Grand potential of free fermions on a two-dimensional net with coordination 4 and 8 at T = 1/2

The infinite net has sites A, B and C in each cell (r₁,r₂). The bonds are A–B, A–B(0,−1), A–B(0,1), A–C(−1,0), B–B(0,1), B–C, B–C(0,−1), B–C(0,1) and their translates, where a bare letter means cell 0. Spinless fermions hop with the one-particle matrix h, whose elements are −1 on every bond, at zero chemical potential. With Boltzmann's constant 1, bound W = −T ln 2 − Ω, where Ω is the grand potential per site.

Bounds are rounded outwards (lower ones down, upper ones up), and the gaps between them come from the printed numbers.

Over h's eigenvalues ε, Ω = ⟨ε⟩/2 − T⟨ln 2cosh(ε/2T)⟩. So W is the mean of g(x) = (1/2) ln cosh(√x) over the spectrum of x = h². As a sum of T ln(1 + x/ν²) over Matsubara frequencies ν, g has derivatives of alternating sign. The absolute entries of h map the site weights (2, 3, 2) to (11, 18, 11), at most 6 times as much, so x ≤ 36.

Summing the squares in a row of hᵏ gives the diagonal of h²ᵏ.
At A and C, h²: 4×1² = 4; h⁴: 4² + 3² + 5×2² + 11×1² = 56; h⁶: 17² + 2×16² + 3×7² + 8×4² + 4×3² + 11×2² + 12×1² = 1168; h⁸: 2×56² + 52² + 4×44² + 2×42² + 2×33² + 2×28² + 2×27² + 24² + 2×22² + 2×13² + 6×10² + 3×8² + 7² + 2×6² + 2×5² + 10×4² + 7×3² + 8×2² + 8×1² = 28560.
At B, h²: 8×1² = 8; h⁴: 8² + 2×4² + 2×3² + 2×2² + 14×1² = 136; h⁶: 2×19² + 2×17² + 5×16² + 2×8² + 4×7² + 2×5² + 6×3² + 6×2² + 12×1² = 3044.

For k = 0, 1, …, the moments mₖ = ⟨xᵏ⟩ begin 1, 16/3, 248/3, 5380/3, 134056/3, 3582196/3, 99676892/3, 2847820124/3. The means of (36 − x)xᵏ begin 92/3, 328/3, 3548/3, 59624/3, 1243820/3, 29282164/3.

A Gauss, Radau or Lobatto rule replaces the spectrum by a few weighted nodes with the same moments up to order K, fixing none, one or both ends of x's range as nodes. The others are the roots of a polynomial that is orthogonal under the weight which vanishes at those ends. The rule integrates a Hermite interpolant of g, whose remainder has one sign, so rules with a node at 0 give lower bounds and the others upper bounds.
K = 1: Lobatto gives (23/27) g(0) + (4/27) g(36), so W ≥ 0.393.
   Gauss gives g(16/3), so W ≤ 0.814.
K = 2: Radau gives (61/93) g(0) + (32/93) g(31/2), so W ≥ 0.558.
   Radau gives 0.9455 g(82/23) + (61/1119) g(36) ≈ 0.576 + 0.145, so W ≤ 0.721.
K = 3: Lobatto gives 0.57109 g(0) + 0.40136 g(887/82) + 0.027549 g(36) ≈ 0 + 0.521 + 0.073, so W ≥ 0.594.
   Gauss, from the roots of 122x² − 3043x + 6144, gives 0.84801 g(2.2159) + 0.15199 g(22.727) ≈ 0.358 + 0.310, so W ≤ 0.668.
K = 4: Radau, from the roots of 1536x² − 50666x + 268843, gives 0.4672 g(0) + 0.4418 g(6.645) + 0.091030 g(26.341) ≈ 0 + 0.4176 + 0.2021, so W ≥ 0.619.
   Radau, from the roots of 13677x² − 270104x + 435523, gives 0.79676 g(1.771) + 0.18835 g(17.98) + 0.014887 g(36) ≈ 0.281 + 0.334 + 0.040, so W ≤ 0.655.
K = 5: Lobatto, from the roots of 435523x² − 12276688x + 53628249, gives 0.4234 g(0) + 0.4553 g(5.404) + 0.1131 g(22.78) + 0.008231 g(36) ≈ 0 + 0.3736 + 0.2307 + 0.0218, so W ≥ 0.626.
   Gauss, from the roots of 376801x³ − 15537556x² + 143485363x − 156547100, gives 0.7095 g(1.257) + 0.2274 g(11.68) + 0.06309 g(28.30) ≈ 0.188 + 0.310 + 0.146, so W ≤ 0.644.

Gaps are relative to the last row's midpoint, W ≈ 0.637, and some odd K are skipped.
K | W ≥ | W ≤ | gap/W
6 | 0.6321 | 0.6408 | 1.4%
7 | 0.6341 | 0.6388 | 0.74%
8 | 0.6358 | 0.6381 | 0.36%
10 | 0.63674 | 0.63737 | 0.099%
12 | 0.63695 | 0.63715 | 0.031%
14 | 0.637014 | 0.637071 | 0.0089%
16 | 0.637031 | 0.637049 | 0.0028%
18 | 0.6370365 | 0.6370417 | 0.00082%
20 | 0.6370381 | 0.6370398 | 0.00027%
These rules and 20 exact moments took 0.2 s. The high-temperature series begins 4/3 − 31/9 + 538/27 − 284869/1890 ≈ −132.9, with growing terms. At K = 8, knowing only x ≤ 72 gives W ≤ 0.6385, and having no ceiling W ≤ 0.6388, which multiply the gap by 1.2 and 1.3.

Now reverse the hopping's sign on the bonds B–C and B–C(0,1) and their translates.
At A, h²: 4×1² = 4; h⁴: 4² + 4×2² + 12×1² = 44; h⁶: 13² + 2×12² + 7² + 3×4² + 2×3² + 9×2² + 16×1² = 624.
At B, h²: 8×1² = 8; h⁴: 8² + 3×2² + 16×1² = 92; h⁶: 2×15² + 13² + 2×12² + 10² + 9² + 8² + 6² + 2×4² + 3×3² + 3×2² + 21×1² = 1280.
At C, h²: 4×1² = 4; h⁴: 4² + 2² + 12×1² = 32; h⁶: 10² + 9² + 7² + 6² + 3² + 10×2² + 17×1² = 332.
The moments become 1, 16/3, 56, 2236/3, 11512, 582916/3, …, first differing at m₂. With the same K for both models, it takes K = 4 to prove that this lowers Ω, by W ≥ 0.682 against the old bound, W ≤ 0.655.